Is there a gap in a four-state chain with the moves 03 ↔ 11, 12 ↔ 31, 13 ↔ 30 and 20 ↔ 21?

Each site of an infinite chain has the states |0⟩, |1⟩, |2⟩, |3⟩, and H = Σhᵢ, where hᵢ acts on 2 consecutive sites as P₁ + P₂ + P₃ + P₄ + (1/2)P₅, with orthogonal projectors on
P₁: |03⟩ + |11⟩
P₂: |12⟩ + 2|31⟩
P₃: |13⟩ − |30⟩
P₄: |20⟩ − |21⟩
P₅: the span of |10⟩, |22⟩, |23⟩
Bound Δ, the infimum of the positive spectrum over all finite defects and domain walls between zero-energy states.

All bounds are rounded outwards (lower ones down, upper ones up). The percentage width comes from the printed bounds, as does the percentage after “at least”, which is rounded down.

Up to period 3, the repeating patterns on which no term acts are 0 and 3.

Upper bounds. H maps a finite defect in such patterns only to other shapes and positions of it, and any positive level among these is at least Δ. A search of hundreds of defects for low levels gave these examples:
- …000 22 000… and …000 221 000… form a closed class, which stays in place. On it 2H = [[2,−1], [−1,3]]. Here the lowest level is (5 − √5)/4 ≤ 0.6910.
- …000 1 000… cannot move. On it H = 1/2.
- …000 2 000… and …000 21 000… form a closed class, which stays in place. On it 2H = [[1,−1], [−1,2]]. Here the lowest level is (3 − √5)/4 ≤ 0.1910.
- …000 333… reaches more than 1000 shapes. Keeping 3, 10, 40, 200, 1000 of them, always adding the narrowest neighbour (widths up to 3, 4, 5, 6, 6), and minimizing ⟨H²⟩/⟨H⟩, which ignores zero modes, gives Δ ≤ 0.260, 0.144, 0.117, 0.106, 0.106.

On 3 sites, h₁+h₂ splits the strings on which it acts into connected classes. Those with the lowest nonzero levels are:
012 031 103 111: [[2,4,0,0], [4,13,0,5], [0,0,10,5], [0,5,5,10]]/10, characteristic polynomial 40x⁴ − 140x³ + 144x² − 41x + 1, eigenvalues 0.0269, 0.417, 1.21, 1.85
013 030 110: [[1,−1,0], [−1,2,1], [0,1,2]]/2, characteristic polynomial 8x³ − 20x² + 12x − 1, eigenvalues 0.0990, 0.777, 1.62
120 121 133 303 310 311: [[7,−5,0,0,4,0], [−5,7,0,0,0,4], [0,0,5,−5,0,0], [0,0,−5,10,0,5], [4,0,0,0,13,0], [0,4,0,5,0,13]]/10, characteristic polynomial (10x³ − 25x² + 16x − 2)(20x³ − 60x² + 43x − 1), eigenvalues 0.0241, 0.164, 0.783, 1.12, …
123 313 330: [[7,4,0], [4,13,−5], [0,−5,5]]/10, characteristic polynomial 10x³ − 25x² + 15x − 2, eigenvalues 0.188, 0.636, 1.68
200 210: [[1,−1], [−1,2]]/2, characteristic polynomial 4x² − 6x + 1, eigenvalues (3 − √5)/4, (3 + √5)/4
201 203 211 213 230: [[1,0,−1,0,0], [0,2,1,−1,0], [−1,1,2,0,0], [0,−1,0,2,−1], [0,0,0,−1,2]]/2, characteristic polynomial 32x⁵ − 144x⁴ + 224x³ − 140x² + 30x − 1, eigenvalues 0.0405, 0.345, 0.858, 1.42, …
202 212 231: [[5,−5,0], [−5,7,4], [0,4,13]]/10, characteristic polynomial 20x³ − 50x² + 30x − 1, eigenvalues 0.0354, 0.907, 1.56

Lower bounds. Let εₘ be the least nonzero level of m consecutive terms with open ends. Terms more than 1 apart commute, so their products are ≥ 0, and ‖h‖ ≤ 1. Squaring the block and adding its translates, as Knabe did, then gives Δ ≥ (mεₘ − 1)/(m − 1), which no length below makes positive. More flexibly, a semidefinite program makes Σᵢⱼhᵢhⱼ/(m − |i − j|) − γΣhᵢ/m + Y⊗1 − 1⊗Y ≥ 0 on the block, where Y acts on the excited states of m − 1 terms, within each class of strings that they connect. Over all translates Y cancels and only distant products are missing, so H² ≥ γH and Δ ≥ γ.
m | largest matrix | εₘ ≥ | in the class of | unknowns in Y | γ | seconds
2 | 6 | 0.0240 | 120 | 7 | fails (≈ −0.79) | 0.05
3 | 19 | 0.0149 | 0032 | 104 | fails (≈ −0.089) | 0.2
4 | 104 | 0.0149 | 00032 | 1038 | 0.0511 | 2

What mattered at m = 4. Each version of that inequality is limited by a worst block state (uncertified), whose products at distance 0, 1, … add up to about the best γ, in units of its energy. With Y = 0 it has ≈0, 29, 54, 17% of its energy on successive terms, whereas Y forces equal shares.
version | % of its energy in the leading parts of h | products by distance | γ
Y = 0 | P₃: 31, P₁: 31, P₅: 21, P₂: 17 | 0.893, −1.163, ≈0, ≈0 | none
no products beyond distance 1 | P₂: 27, P₃: 25, P₁: 23, P₅: 23, the rest: 2 | 0.885, −1.045 | none
full | P₅: 39, P₁: 34, P₃: 27, the rest: <1 | 0.8037, −0.7605, 0.0038, 0.0042 | 0.0511

So 0.0511 ≤ Δ ≤ 0.106, a width of 52% of the upper bound. The level ε₄ ≤ 0.0150, with ≈0, 29, 58, 13% of its energy on successive terms, lies at least 70% below Δ: the ends put it inside the bulk gap.